A ladder of bounds on the lowest ¹Σ⁺, ³Σ⁺ and ³Π levels of BH₃⁶⁺ (line with spacings R, 2R and R, R = 1.25 bohr)

Two electrons move in the continuum around fixed nuclei: H(1), B, H(2) and H(3) lie on a line in that order, with spacings R, 2R and R, where R = 1.25. In atomic units Ĥ = h₁ + h₂ + 1/r₁₂, with h = −∇²/2 − 1/r_H(1) − 5/r_B − 1/r_H(2) − 1/r_H(3). Energies omit the nuclear repulsion, 1/1.25 + 5/1.25 + 5/2.5 + 1/3.75 + 5/3.75 + 1/5 = 8.6. The point group is C∞v, of whose rotations about the z axis only multiples of 45° are used to sort the states. In each of the sectors ¹Σ⁺ (totally symmetric), ³Σ⁺ and ³Π (transforming like x), the levels are E₀ ≤ E₁ ≤ …, with each multiplet counted once. Enclose E₀.

Bounds are rounded outwards (lower ones and ρ down, upper ones up). Percentage gaps come from the printed numbers.

The simplest bound unites the centres. With the hydrogen-like g_A = −∇²/2 − 8/r_A, h = (1/8)g_H(1) + (5/8)g_B + (1/8)g_H(2) + (1/8)g_H(3), so dropping the repulsion and filling each g's shells gives at least −64 for singlets (1s²) and −40 for triplets (1s 2s). The states of h below −2.21 are counted by the eigenvalues above 1 of its Birman–Schwinger kernel. Expanding that in 1540 Sturmians, with a bound on the rest, shows that eigenvalue number 16 is at most 0.945, so there are only 15: 7×σ + 3×π + δ. Gaussian orbitals |i⟩ approximate those, and 7×σ + 3×π + δ more, marked °, allow for correlation. Bounds on their residuals prove h ≥ Σ eᵢ|i⟩⟨i| − 2.21(1 − P), where P projects on all 30. These are the main ones used below, with their radius about the centre of charge, their mean inverse distance from each kind of centre (which shows where they sit) and their e:

orbital | √⟨r²⟩ | ⟨1/r_H(1)⟩ | ⟨1/r_B⟩ | ⟨1/r_H(2)⟩ | ⟨1/r_H(3)⟩ | e
1σ | 0.717 | 0.80 | 5.00 | 0.40 | 0.27 | −13.969
2σ | 1.57 | 1.41 | 1.24 | 0.32 | 0.23 | −4.938
3σ | 1.11 | 0.53 | 1.24 | 0.53 | 0.32 | −4.468
1π | 1.24 | 0.71 | 1.29 | 0.38 | 0.26 | −4.468
4σ | 2.2 | 0.32 | 0.50 | 1.26 | 0.77 | −3.316
5σ | 2.1 | 1.01 | 0.75 | 0.37 | 0.30 | −2.796
2π | 1.9 | 0.54 | 0.61 | 0.47 | 0.32 | −2.657
3π | 2.5 | 0.52 | 0.64 | 0.33 | 0.24 | −2.406
4π° | 1.9 | 0.66 | 1.00 | 0.39 | 0.28 | −1.468

¹Σ⁺ has 14·15/2 (σ⊗σ) + 6·7/2 (π⊗π) + 2·3/2 (δ⊗δ) = 129 configurations. ³Σ⁺ has 14·13/2 (σ⊗σ) + 6·5/2 (π⊗π) + 2·1/2 (δ⊗δ) = 107 configurations. ³Π has 14·6 (σ⊗π) + 6·2 (π⊗δ) = 96 configurations. Without repulsion a configuration has its bare energy, the sum of its e. A state with an electron outside P is only known to lie above −13.969 − 2.21 = −16.179, a ceiling on every bound from these orbitals. Bazley's projection restores part of the repulsion: by Cauchy–Schwarz, 1/r₁₂ is at least the operator that is (Q r₁₂ Q)⁻¹ on a set Q of configurations and 0 elsewhere, so that replacement lowers every level.

Alone in Q, a configuration is lifted by 1/⟨r₁₂⟩, which is less than its true ⟨1/r₁₂⟩, while the others stay at their bare energies. The lowest few are:

sector | configuration | bare | ⟨r₁₂⟩ | bare + 1/⟨r₁₂⟩ | ⟨1/r₁₂⟩
¹Σ⁺ | (1σ)² | −13.969 − 13.969 = −27.938 | 0.4376 | −25.65 | 3.13
¹Σ⁺ | 1σ 2σ | −13.969 − 4.938 = −18.907 | 1.061 | −17.96 | 1.26
¹Σ⁺ | 1σ 3σ | −13.969 − 4.468 = −18.437 | 1.193 | −17.60 | 1.19
¹Σ⁺ | 1σ 4σ | −13.969 − 3.316 = −17.285 | 2.553 | −16.89 | 0.493
³Σ⁺ | 1σ 2σ | −13.969 − 4.938 = −18.907 | 1.106 | −18.00 | 1.08
³Σ⁺ | 1σ 3σ | −13.969 − 4.468 = −18.437 | 1.220 | −17.62 | 0.983
³Σ⁺ | 1σ 4σ | −13.969 − 3.316 = −17.285 | 2.557 | −16.89 | 0.468
³Σ⁺ | 1σ 5σ | −13.969 − 2.796 = −16.765 | 1.771 | −16.20 | 0.717
³Π | 1σ 1π | −13.969 − 4.468 = −18.437 | 1.040 | −17.48 | 1.16
³Π | 1σ 2π | −13.969 − 2.657 = −16.626 | 1.921 | −16.11 | 0.610
³Π | 1σ 3π | −13.969 − 2.406 = −16.375 | 2.186 | −15.92 | 0.601
³Π | 1σ 4π° | −13.969 − 1.468 = −15.437 | 1.613 | −14.82 | 0.937

With Q made of all configurations of the lowest orbitals (18 s in all), each sector's first two levels are bounded as follows:

orbitals | size of Q in ¹Σ⁺ | E₀ ≥ | E₁ ≥ | size of Q in ³Σ⁺ | E₀ ≥ | E₁ ≥ | size of Q in ³Π | E₀ ≥ | E₁ ≥
1 | 1 | −25.653 | −18.907 | 0 | −18.907 | −18.437 | 0 | −18.437 | −16.626
2 | 3 | −25.632 | −18.437 | 1 | −18.437 | −18.003 | 0 | −18.437 | −16.626
3 | 6 | −25.586 | −17.951 | 3 | −18.001 | −17.610 | 0 | −18.437 | −16.626
5 | 7 | −25.582 | −17.949 | 3 | −18.001 | −17.610 | 3 | −17.469 | −16.626
7 | 16 | −25.574 | −17.934 | 10 | −17.989 | −17.596 | 5 | −17.468 | −16.626
15 | 35 | −25.552 | −17.901 | 24 | −17.964 | −17.577 | 24 | −17.434 | ceiling
21 | 77 | −25.478 | −17.848 | 61 | −17.929 | −17.546 | 48 | −17.402 | ceiling
30 | 129 | −25.169 | −17.790 | 107 | −17.899 | −17.522 | 96 | −17.354 | ceiling

For a normalized ψ of K symmetrized correlated Gaussians, λ = ⟨Ĥ⟩ is an upper bound and r = (Ĥ − λ)ψ is the residual. If λ < ρ ≤ E₁, then (Ĥ − E₀)(Ĥ − ρ) ≥ 0, which gives Temple's E₀ ≥ λ − ‖r‖²/(ρ − λ). Even with half its kinetic energy, h is certified to stay above −30. So with T the electrons' kinetic energy and any s > 0, Ĥ + c ≥ (T + s)/2 for c = 60 + s/2. Dividing the product by Ĥ + c discounts the residual's short wavelengths, and gives the weighted bound E₀ ≥ λ − μ(ρ + c)/(ρ − λ) for a certified μ ≥ 2⟨r|(T + s)⁻¹|r⟩. Both norms are rounded up far enough to cover the rounding of λ.

¹Σ⁺ has ρ = −17.79, s = 20 and c = 70:

K | λ | ‖r‖² | μ | Temple's bound | weighted bound | seconds
2 | −24.440 | 299 | 1.10 | −69.5 | −33.077 | 0.09
4 | −24.847 | 187 | 0.260 | −51.4 | −26.771 | 0.1
8 | −24.952 | 97.7 | 0.0334 | −38.6 | −25.196 | 0.2
16 | −24.9651 | 42.8 | 0.00353 | −30.94 | −24.9908 | 0.5
32 | −24.96653 | 12.4 | 0.000263 | −26.70 | −24.96845 | 1.1
64 | −24.966628 | 4.66 | 1.66×10⁻⁵ | −25.616 | −24.966749 | 3.7
128 | −24.9666342 | 3.19 | 1.90×10⁻⁶ | −25.412 | −24.9666481 | 14

In the last row ρ − λ = 7.1766342, so the weighted bound subtracts 1.90×10⁻⁶·52.21/7.1766342 ≤ 0.0000139.

³Σ⁺ has ρ = −17.522, s = 20 and c = 70:

K | λ | ‖r‖² | μ | Temple's bound | weighted bound | seconds
4 | −17.687 | 89.4 | 0.120 | −559.6 | −55.853 | 0.2
8 | −17.819 | 97.7 | 0.108 | −346.8 | −36.902 | 0.4
16 | −17.874 | 53.1 | 0.0266 | −168.8 | −21.840 | 0.8
32 | −17.887 | 18.4 | 0.00360 | −68.3 | −18.405 | 1.4
64 | −17.8894 | 8.38 | 0.000362 | −40.7 | −17.9412 | 3.9
128 | −17.88963 | 3.77 | 3.75×10⁻⁵ | −28.2 | −17.89499 | 12
256 | −17.889643 | 2.59 | 6.95×10⁻⁶ | −24.94 | −17.890636 | 45

In the last row ρ − λ = 0.367643, so the weighted bound subtracts 6.95×10⁻⁶·52.478/0.367643 ≤ 0.000993.

³Π has ρ = −16.179, s = 20 and c = 70 (its Gaussians also reach ³Φ, which Bazley's bound puts above −16.179):

K | λ | ‖r‖² | μ | Temple's bound | weighted bound | seconds
4 | −17.207 | 127 | 0.227 | −140.8 | −29.092 | 0.3
8 | −17.320 | 69.8 | 0.0377 | −78.5 | −19.099 | 0.6
16 | −17.338 | 30.8 | 0.00636 | −44.0 | −17.634 | 1.4
32 | −17.3417 | 13.5 | 0.000738 | −29.0 | −17.3759 | 3.3
64 | −17.34204 | 6.32 | 0.000152 | −22.78 | −17.34908 | 8.5
128 | −17.34210 | 3.07 | 3.60×10⁻⁵ | −19.99 | −17.34377 | 25
256 | −17.342113 | 2.82 | 8.55×10⁻⁶ | −19.77 | −17.342509 | 83

In the last row ρ − λ = 1.163113, so the weighted bound subtracts 8.55×10⁻⁶·53.821/1.163113 ≤ 0.000396.

Here are the lower bounds together. In brackets is each one's gap to the best upper bound, relative to the ionization energy (the ion's ground energy, from a separate trial function, less this level's upper bound: −13.967 + 24.966 = 10.999 for ¹Σ⁺, −13.967 + 17.889 = 3.922 for ³Σ⁺, −13.967 + 17.342 = 3.375 for ³Π).

method | ¹Σ⁺ | ³Σ⁺ | ³Π
united centres | −64 (355%) | −40 (564%) | −40 (671%)
bare | −27.938 (27%) | −18.907 (26%) | −18.437 (32%)
Bazley, one configuration | −25.653 (6.2%) | −18.437 (14%) | −17.476 (4.0%)
Bazley, 30 orbitals | −25.169 (1.8%) | −17.899 (0.24%) | −17.354 (0.35%)
Temple | −25.412 (4.0%) | −24.94 (180%) | −19.77 (72%)
weighted | −24.9666481 (0.00013%) | −17.890636 (0.025%) | −17.342509 (0.012%)
E₀ ∈ | [−24.9666481, −24.9666342] | [−17.890636, −17.889643] | [−17.342509, −17.342113]

³Σ⁺ − ¹Σ⁺ is in [7.0759982, 7.0770051], and the first row whose bound on ³Σ⁺ proves that order is "bare". ³Π − ¹Σ⁺ is in [7.6241252, 7.6245351], and the first row whose bound on ³Π proves that order is "bare". Adding 8.6 for the centres puts ¹Σ⁺ above −16.367, at least 5.605 above separated ground-state B³⁺ + H⁺ + H⁺ + H⁺ (at most −(5 − 5/16)² ≤ −21.972, by a screened 1s² trial function). Adding 8.6 for the centres puts ³Σ⁺ above −9.291, at least 3.709 above separated ground-state B⁴⁺ + H + H⁺ + H⁺ (−25/2 − 1/2 = −13). The lowest triplet is ³Σ⁺, as the same methods give ³Π ≥ −17.342509 and at least −16.179 in every other sector. The last trial functions have these means, which are not bounds (Σ runs over the electrons, and equivalent centres are averaged):

state | kinetic energy | r₁₂ | 1/r₁₂ | Σ1/r_H(1) | Σ1/r_B | Σ1/r_H(2) | Σ1/r_H(3)
¹Σ⁺ | 22.023 | 0.483 | 2.814 | 1.607 | 9.373 | 0.799 | 0.533
³Σ⁺ | 15.029 | 1.23 | 0.957 | 2.255 | 6.086 | 0.704 | 0.486
³Π | 14.837 | 1.18 | 1.022 | 1.483 | 6.083 | 0.779 | 0.526